Moment hierarchy for the spin-3/2 Heisenberg model on the square lattice

Spins 3/2 sit on the infinite square lattice. Its 2D cell has one site (A), and A(1,0) is A shifted by (1,0) cells. Each cell's two bonds are equivalent, with J = 1: A–A(1,0), A–A(0,1).
H = Σ J Sᵢ·Sⱼ counts each bond once, with ħ = 1. Bound the ground-state energy per site, e.

Bounds and proved ranges are rounded outwards (lower ends down, upper ends up), and a tiny safety margin can shift even round values. Gaps and percentages come from the printed numbers.

Let c be the mean of ⟨S·S⟩ over the bonds. Then e = 2c. Squares give a first bound. Their four-spin terms cancel by S×S = iS, and an unbonded pair is given its extreme S·S.
Let S be A's spin, and L the sum over A(1,0), A(−1,0), A(0,1), A(0,−1). For U = −7S − 1.5 L + iS×L and V = 10.5 + S·L,
  0 ≤ U†·U + V² = 294 + 52S·L + 6L².
On average S·L = 4c and L² ≤ 42, so 208c ≥ −546.
Multiplying by 0.009615 gives e ≥ −5.24979 + R, with the remainder R = 0.00008 c. Since c ≥ −15/4, R ≥ −0.0003. So e ≥ −5.2501.

Any state bounds e from above. These repeat a unit along the given cell vectors, perhaps with commuting or disjoint gates on top, so that interval arithmetic can evaluate them on the infinite lattice.
optimized unit | repeated by | e ≤
two unentangled spins | (1,1) (1,−1) | −4.5 + 10⁻⁶
two spins with 4 commuting gates exp(−iθSᶻSᶻ), one a bond, in local axes | (1,1) (1,−1) | −4.8901
one 8-site cluster | (2,−2) (1,3) | −4.7748
two 8-site clusters joined by eight 2-site gates | (4,0) (0,4) | −4.8983

The matrix ⟨P†Q⟩ over any list of operators is positive semidefinite in every state. A ground state averaged over symmetries keeps its energy, so entries can be equated under translations and 8 point operations, and many vanish or coincide by spin symmetries and time reversal. Optimizing over the remaining entries, or moments, is a semidefinite program, whose dual certificate is verified in interval arithmetic. The list is centred on A, with 1 included, and reach is the sum of an operator's sites' distances from the centre, in bonds. For example, with A, A(1,0), A(−1,0) as sites 0 to 2, the matrix's real part, summed over components, includes
P \ Q | S₀ | S₁ | S₂ | iS₀×S₁ | iS₀×S₂
S₀ | 15/4 | c | c | −c | −c
S₁ | c | 15/4 | ⟨S₁·S₂⟩ | c | 0
S₂ | c | ⟨S₁·S₂⟩ | 15/4 | 0 | c
iS₀×S₁ | −c | c | 0 | 225/16 − c − ⟨(S₀·S₁)²⟩ | (15/4)⟨S₁·S₂⟩ − Re⟨(S₀·S₁)(S₀·S₂)⟩
iS₀×S₂ | −c | 0 | c | (15/4)⟨S₁·S₂⟩ − Re⟨(S₀·S₁)(S₀·S₂)⟩ | 225/16 − c − ⟨(S₀·S₂)²⟩

rung | operators added (how many) | moments | e ≥ | relative gap to −4.8983 | seconds
1 | Sᵢ to reach 1 (5) | 3 | −7.5001 | 53% | <0.1
2 | Sᵢ to reach 7 (113) | 63 | −7.5001 | 53% | 0.1
3 | Sᵢ·Sⱼ on bonds to reach 13 (196) | 216 | −7.5001 | 53% | 0.5
4 | Sᵢ×Sⱼ on bonds to reach 7 (64) | 311 | −5.0783 | 3.7% | 1
5 | rank-2 SᵢSⱼ on bonds to reach 11 (144) | 435 | −5.0783 | 3.7% | 2
6 | products of spins two steps apart to reach 4 (138) | 975 | −5.0400 | 2.9% | 4
7 | three-spin products to reach 3 (72) | 1339 | −5.0183 | 2.4% | 7
8 | Sᵢ to reach 8 (145); Sᵢ·Sⱼ on bonds to reach 15 (256); Sᵢ×Sⱼ on bonds to reach 13 (196); rank-2 SᵢSⱼ on bonds to reach 15 (256); products of spins two steps apart to reach 6 (282); three-spin products to reach 4 (88) | 2218 | −5.0108 | 2.3% | 37
Rank 2 is the symmetric traceless part of the tensor product, and pairs two steps apart get all three products. Three-spin products live on connected triples, as Sᵢ(Sⱼ·Sₖ) and Sᵢ·(Sⱼ×Sₖ). The levels of a four-arm star require 4c ≥ −10.5, but rungs 1, 2 and 3 have −15.000, −15.000 and −15.000. Rung 4 has −10.157.

Starting from rung 7's −5.0183, each group of operators is either dropped or extended by one shell, and the extensions' gains were used to choose rung 8:
operators | e ≥ if dropped | next reach (how many) | moments | e ≥ if extended
Sᵢ | −5.0817 | 8 (145) | 1438 | −5.0162
Sᵢ·Sⱼ on bonds | −5.0264 | 15 (256) | 1424 | −5.0183
Sᵢ×Sⱼ on bonds | −5.0596 | 9 (100) | 1339 | −5.0152
rank-2 SᵢSⱼ on bonds | −5.0183 | 13 (196) | 1488 | −5.0183
products of spins two steps apart | −5.0310 | 6 (282) | 1627 | −5.0167
three-spin products | −5.0400 | 4 (88) | 1406 | −5.0180
Dropping Sᵢ costs most, 0.0634 or 53% of that rung's gap. Of the extensions that were run, that of Sᵢ×Sⱼ on bonds gains most, 0.0031 or 2.6% of that rung's gap.

Rung 8 raises the −5.2501 worked out above to −5.0108, with a separate certificate that isn't printed. So −5.0108 ≤ e ≤ −4.8983, which is 0.3983 to 0.5108 below the unentangled state's −4.5. Quantum Monte Carlo on 900 sites at temperature 1/20 gives an uncertified −4.9866 ± 0.0011, 22% of the way from the lower bound to the upper. Minimizing and maximizing a mean under rung 7 and e ≤ −4.8983 bounds it too.
symmetry-averaged mean | rung 8, uncertified | proved range
S·S on A–A(1,1) (2 steps) | 2.103 | 1.854 to 2.225
S·S on A–A(2,0) (2 steps) | 2.016 | 1.635 to 2.208
S·S on A–A(2,1) (3 steps) | −1.990 | −2.263 to −1.526
S·S on A–A(3,0) (3 steps) | −1.927 | −2.328 to −1.221
S·S on A–A(2,2) (4 steps) | 1.928 | 1.269 to 2.214